From DQG towards DQG+T1+T2, one inequality at a time: H₂PO⁻ with P–O at 2.6 Å, (6e, 6o)

The model geometry is Cs, with these bond lengths in Å: P–O 1.54; each P–H 1.51. Angles: H1–P–H2 84°, H1–P–O 109°. From there P–O is set to 2.6 Å, the pieces moving rigidly. H is the Coulomb Hamiltonian of 6 electrons in the 6 natural orbitals of a ¹A′ CASSCF/cc-pVDZ solution, with 10 inner orbitals (8 a′, 2 a″) kept full. This finite model is defined by its integrals in double precision, and its lower bounds say nothing about the continuum.

Orbitals (Cs labels; main atomic weights):
1 (a′): σ(P–H); P 3p 49%, H 1s 48%
2 (a″): σ(P–H); H 1s 56%, P 3p 43%
3 (a′): σ(P–O); P 3p 58%, O 2p 40%
4 (a′): σ*(P–O); O 2p 59%, P 3p 36%
5 (a″): σ*(P–H); P 3p 53%, H 1s 44%
6 (a′): σ*(P–H); H 1s 48%, P 3p 39%

The determinant Φ with occupations |222000⟩ lies at −416.5559 hartree. E is H's lowest singlet eigenvalue, in millihartree (mEh) from there, and −E will be called the correlation energy. Starting from the DQG lower bound, how much does each short violated inequality of type T1 or T2 buy?

Energy bounds are rounded outwards (lower ones down, upper ones up). The gaps and percentages that follow come from the printed numbers.

⟨H⟩ is linear in the one- and two-electron density matrices (the moments), so its minimum under conditions that every state obeys is a lower bound, here certified in interval arithmetic. The minimizing moments are called the optimum. With annihilators a, occupations n = a†a and their total N, ⟨B†B⟩ ≥ 0 for any linear combination B of monomials aa (D), a†a† (Q) or a†a (G). For aaa (T1) or a†aa (T2), the three-electron terms cancel in ⟨B†B + BB†⟩ ≥ 0. The moments are spin-invariant, and obey the sum rules ⟨X(N − 6)⟩ = ⟨XS_z⟩ = 0 for X = 1 or a†a.

Full CI (95 ¹A′ functions) gives a state Ψ with the leading weights |222000⟩ 0.832, |220200⟩ 0.137, |112011⟩ 0.010, |202020⟩ 0.0058, |022002⟩ 0.0034, |202002⟩ 0.0024 and occupations 1.974, 1.966, 1.716, 0.285, 0.032, 0.028. Ψ proves E ≤ −105.3495 and is numerically exact, so a lower bound's gap to that is its own slack. DQG gives E ≥ −108.65, a gap of 3.1% of the correlation energy, and DQG+T1+T2 gives E ≥ −105.3700 (0.019%, in 0.7 s). Each step below finds a few monomials that expose a violation in the last optimum, imposes the condition on all their combinations (a small block of its matrix), and minimizes again. Progress is given as a share of the way from DQG to DQG+T1+T2. Moments are uncertified, and those of the DQG optimum include the occupations 1.971, 1.964, 1.715, 0.285, 0.035, 0.030.

Step 1. The optimum violates T2 on orbitals 1 [σ(P–H)], 3 [σ(P–O)], 4 [σ*(P–O)] and 6 [σ*(P–H)]. Take B₁ = a†₃↓a₄↓a₁↑ and B₂ = a†₃↓a₆↓a₃↑ (braces are anticommutators).
rounded mean of | Ψ | DQG
{B₁†, B₁} = n₁↑(1−n₃↓)n₄↓ + (1−n₁↑)n₃↓(1−n₄↓) = n₃↓ − n₁↑n₃↓ + n₁↑n₄↓ − n₃↓n₄↓ | 0.1496 | 0.1472
{B₂†, B₂} = n₃↑(1−n₃↓)n₆↓ + (1−n₃↑)n₃↓(1−n₆↓) | 0.0016 | −0.0004
{B₁†, B₂} = [(1−n₃↓) + n₃↓]a†₁↑a†₄↓a₆↓a₃↑ = a†₁↑a†₄↓a₆↓a₃↑ | −0.0093 | −0.0174
The last column's −0.0004 for B₂ is already impossible, and the cross term makes it worse. For B = B₁ + 6B₂, ⟨B†B + BB†⟩ = 0.1472 − 36×0.0004 − 12×0.0174 = −0.0760, against 0.0956 in Ψ. Then E ≥ −108.51, up by 0.14, and 4.3% of the way.

Step 2. The optimum violates T1 on orbitals 1, 2 [σ(P–H)] and 6 [σ*(P–H)]. Take B₁ = a₆↑a₂↓a₂↑ and B₂ = a₆↑a₁↓a₁↑.
rounded mean of | Ψ | after step 1
{B₁†, B₁} = n₂↑n₂↓n₆↑ + (1−n₂↑)(1−n₂↓)(1−n₆↑) = 1 − n₂↑ − n₂↓ − n₆↑ + n₂↑n₂↓ + n₂↑n₆↑ + n₂↓n₆↑ | 0.0116 | 0.0132
{B₂†, B₂} = n₁↑n₁↓n₆↑ + (1−n₁↑)(1−n₁↓)(1−n₆↑) | 0.0048 | 0.0035
{B₁†, B₂} = [n₆↑ + (1−n₆↑)]a†₂↑a†₂↓a₁↓a₁↑ = a†₂↑a†₂↓a₁↓a₁↑ | 0.0069 | 0.0091
In the last column the cross term's size exceeds the Cauchy–Schwarz limit √(0.0132×0.0035) = 0.0068. For B = B₁ − 2B₂, ⟨B†B + BB†⟩ = 0.0132 + 4×0.0035 − 4×0.0091 = −0.0092, against 0.0032 in Ψ. Then E ≥ −108.39, up by 0.12, and 7.9% of the way.

Step 3. The optimum violates T2 on orbitals 1 [σ(P–H)], 3 [σ(P–O)], 4 [σ*(P–O)] and 6 [σ*(P–H)]. Take B₁ = a†₃↓a₄↑a₁↑ and B₂ = a†₃↓a₆↑a₃↑.
rounded mean of | Ψ | after step 2
{B₁†, B₁} = n₁↑(1−n₃↓)n₄↑ + (1−n₁↑)n₃↓(1−n₄↑) = n₃↓ − n₁↑n₃↓ + n₁↑n₄↑ − n₃↓n₄↑ | 0.1497 | 0.1464
{B₂†, B₂} = n₃↑(1−n₃↓)n₆↑ + (1−n₃↑)n₃↓(1−n₆↑) | 0.0013 | −0.0006
{B₁†, B₂} = [(1−n₃↓) + n₃↓]a†₁↑a†₄↑a₆↑a₃↑ = a†₁↑a†₄↑a₆↑a₃↑ | −0.0082 | −0.0147
The last column's −0.0006 for B₂ is already impossible, and the cross term makes it worse. For B = B₁ + 6B₂, ⟨B†B + BB†⟩ = 0.1464 − 36×0.0006 − 12×0.0147 = −0.0516, against 0.0981 in Ψ. Then E ≥ −108.33, up by 0.06, and 9.8% of the way.

Step 4. The optimum violates T1 on orbitals 2 [σ(P–H)] and 5, 6 [σ*(P–H)]. Take B₁ = a₆↓a₆↑a₂↑ and B₂ = a₅↓a₅↑a₂↑.
rounded mean of | Ψ | after step 3
{B₁†, B₁} = n₂↑n₆↑n₆↓ + (1−n₂↑)(1−n₆↑)(1−n₆↓) = 1 − n₂↑ − n₆↑ − n₆↓ + n₂↑n₆↑ + n₂↑n₆↓ + n₆↑n₆↓ | 0.0116 | 0.0139
{B₂†, B₂} = n₂↑n₅↑n₅↓ + (1−n₂↑)(1−n₅↑)(1−n₅↓) | 0.0047 | 0.0045
{B₁†, B₂} = [n₂↑ + (1−n₂↑)]a†₆↑a†₆↓a₅↓a₅↑ = a†₆↑a†₆↓a₅↓a₅↑ | 0.0070 | 0.0100
In the last column the cross term's size exceeds the Cauchy–Schwarz limit √(0.0139×0.0045) = 0.0079. For B = B₁ − 2B₂, ⟨B†B + BB†⟩ = 0.0139 + 4×0.0045 − 4×0.0100 = −0.0081, against 0.0024 in Ψ. Then E ≥ −108.23, up by 0.10, and 13% of the way.

Step 5. The optimum violates T1 on orbitals 2 [σ(P–H)], 3 [σ(P–O)], 4 [σ*(P–O)] and 5 [σ*(P–H)]. Take B₁ = a₄↓a₄↑a₂↑ and B₂ = a₅↓a₄↑a₃↑.
rounded mean of | Ψ | after step 4
{B₁†, B₁} = n₂↑n₄↑n₄↓ + (1−n₂↑)(1−n₄↑)(1−n₄↓) = 1 − n₂↑ − n₄↑ − n₄↓ + n₂↑n₄↑ + n₂↑n₄↓ + n₄↑n₄↓ | 0.1519 | 0.1511
{B₂†, B₂} = n₃↑n₄↑n₅↓ + (1−n₃↑)(1−n₄↑)(1−n₅↓) | 0.0014 | 0.0005
{B₁†, B₂} = [n₄↑ + (1−n₄↑)]a†₂↑a†₄↓a₅↓a₃↑ = a†₂↑a†₄↓a₅↓a₃↑ | 0.0097 | 0.0175
In the last column the cross term's size exceeds the Cauchy–Schwarz limit √(0.1511×0.0005) = 0.0087. For B = B₁ − 6B₂, ⟨B†B + BB†⟩ = 0.1511 + 36×0.0005 − 12×0.0175 = −0.0409, against 0.0859 in Ψ. Then E ≥ −108.16, up by 0.07, and 15% of the way.

Step 6. The optimum violates T2 on orbitals 1, 2 [σ(P–H)] and 5, 6 [σ*(P–H)]. Take B₁ = a†₂↓a₅↓a₁↑ and B₂ = a†₁↓a₆↓a₁↑.
rounded mean of | Ψ | after step 5
{B₁†, B₁} = n₁↑(1−n₂↓)n₅↓ + (1−n₁↑)n₂↓(1−n₅↓) = n₂↓ − n₁↑n₂↓ + n₁↑n₅↓ − n₂↓n₅↓ | 0.0119 | 0.0129
{B₂†, B₂} = n₁↑(1−n₁↓)n₆↓ + (1−n₁↑)n₁↓(1−n₆↓) | 0.0074 | 0.0040
{B₁†, B₂} = −[n₁↑ + (1−n₁↑)]a†₁↓a†₅↓a₆↓a₂↓ = −a†₁↓a†₅↓a₆↓a₂↓ | −0.0087 | −0.0092
In the last column the cross term's size exceeds the Cauchy–Schwarz limit √(0.0129×0.0040) = 0.0072. For B = B₁ + 2B₂, ⟨B†B + BB†⟩ = 0.0129 + 4×0.0040 − 4×0.0092 = −0.0079, against 0.0067 in Ψ. Then E ≥ −108.00, up by 0.16, and 20% of the way.

Step 7. The optimum violates T2 on orbitals 1, 2 [σ(P–H)] and 3 [σ(P–O)]. Take B₁ = a†₂↓a₃↑a₁↑, B₂ = a†₁↓a₃↑a₂↑ and B₃ = a†₃↓a₃↑a₂↑.
rounded mean of | Ψ | after step 6
{B₁†, B₁} = n₁↑(1−n₂↓)n₃↑ + (1−n₁↑)n₂↓(1−n₃↑) = n₂↓ − n₁↑n₂↓ + n₁↑n₃↑ − n₂↓n₃↑ | 0.0091 | 0.0141
{B₂†, B₂} = (1−n₁↓)n₂↑n₃↑ + n₁↓(1−n₂↑)(1−n₃↑) | 0.0065 | 0.0049
{B₃†, B₃} = n₂↑n₃↑(1−n₃↓) + (1−n₂↑)(1−n₃↑)n₃↓ | 0.0008 | 0.0020
{B₁†, B₂} = −[n₃↑ + (1−n₃↑)]a†₁↑a†₁↓a₂↓a₂↑ = −a†₁↑a†₁↓a₂↓a₂↑ | −0.0069 | −0.0092
{B₁†, B₃} = −[n₃↑ + (1−n₃↑)]a†₁↑a†₃↓a₂↓a₂↑ = −a†₁↑a†₃↓a₂↓a₂↑ | 0.0003 | 0.0014
{B₂†, B₃} = −[n₂↑n₃↑ − (1−n₂↑)(1−n₃↑)]a†₃↓a₁↓ = (1 − n₂↑ − n₃↑)a†₃↓a₁↓ | −0.0001 | 0.0030
For B = B₁ + B₂ − B₃, the last column gives ⟨B†B + BB†⟩ = 0.0141 + 0.0049 + 0.0020 − 2×0.0092 − 2×0.0014 − 2×0.0030 = −0.0062, against 0.0022 in Ψ. Then E ≥ −107.94, up by 0.06, and 22% of the way.

Step 8. The optimum violates T1 on orbitals 1 [σ(P–H)], 3 [σ(P–O)], 4 [σ*(P–O)] and 6 [σ*(P–H)]. Take B₁ = a₄↓a₄↑a₁↑ and B₂ = a₆↓a₄↑a₃↑.
rounded mean of | Ψ | after step 7
{B₁†, B₁} = n₁↑n₄↑n₄↓ + (1−n₁↑)(1−n₄↑)(1−n₄↓) = 1 − n₁↑ − n₄↑ − n₄↓ + n₁↑n₄↑ + n₁↑n₄↓ + n₄↑n₄↓ | 0.1492 | 0.1472
{B₂†, B₂} = n₃↑n₄↑n₆↓ + (1−n₃↑)(1−n₄↑)(1−n₆↓) | 0.0014 | 0.0002
{B₁†, B₂} = [n₄↑ + (1−n₄↑)]a†₁↑a†₄↓a₆↓a₃↑ = a†₁↑a†₄↓a₆↓a₃↑ | −0.0093 | −0.0168
In the last column the cross term's size exceeds the Cauchy–Schwarz limit √(0.1472×0.0002) = 0.0054. For B = B₁ + 6B₂, ⟨B†B + BB†⟩ = 0.1472 + 36×0.0002 − 12×0.0168 = −0.0472, against 0.0880 in Ψ. Then E ≥ −107.86, up by 0.08, and 24% of the way.

Some later steps, taken in the same way:
step | type | the block's lowest eigenvalue | E ≥ | of the way | gap over −E
10 | T1 | −0.0011 | −107.75 | 27% | 2.3%
15 | T2 | −0.00074 | −107.62 | 31% | 2.2%
20 | T2 | −0.00089 | −107.46 | 36% | 2.0%
30 | T2 | −0.00074 | −107.29 | 41% | 1.8%
40 | T1 | −0.00072 | −107.18 | 45% | 1.7%

At step 10, withdrawing the block of step 1, 2, 3, 4, 5, 6, 7 or 8 would cost 0.04, 0.25, 0.01, 0.43, 0.07, 0.28, 0.04 or 0.09 mEh. After step 40, the whole matrices still have an eigenvalue of −0.0035 in T1 and −0.0053 in T2.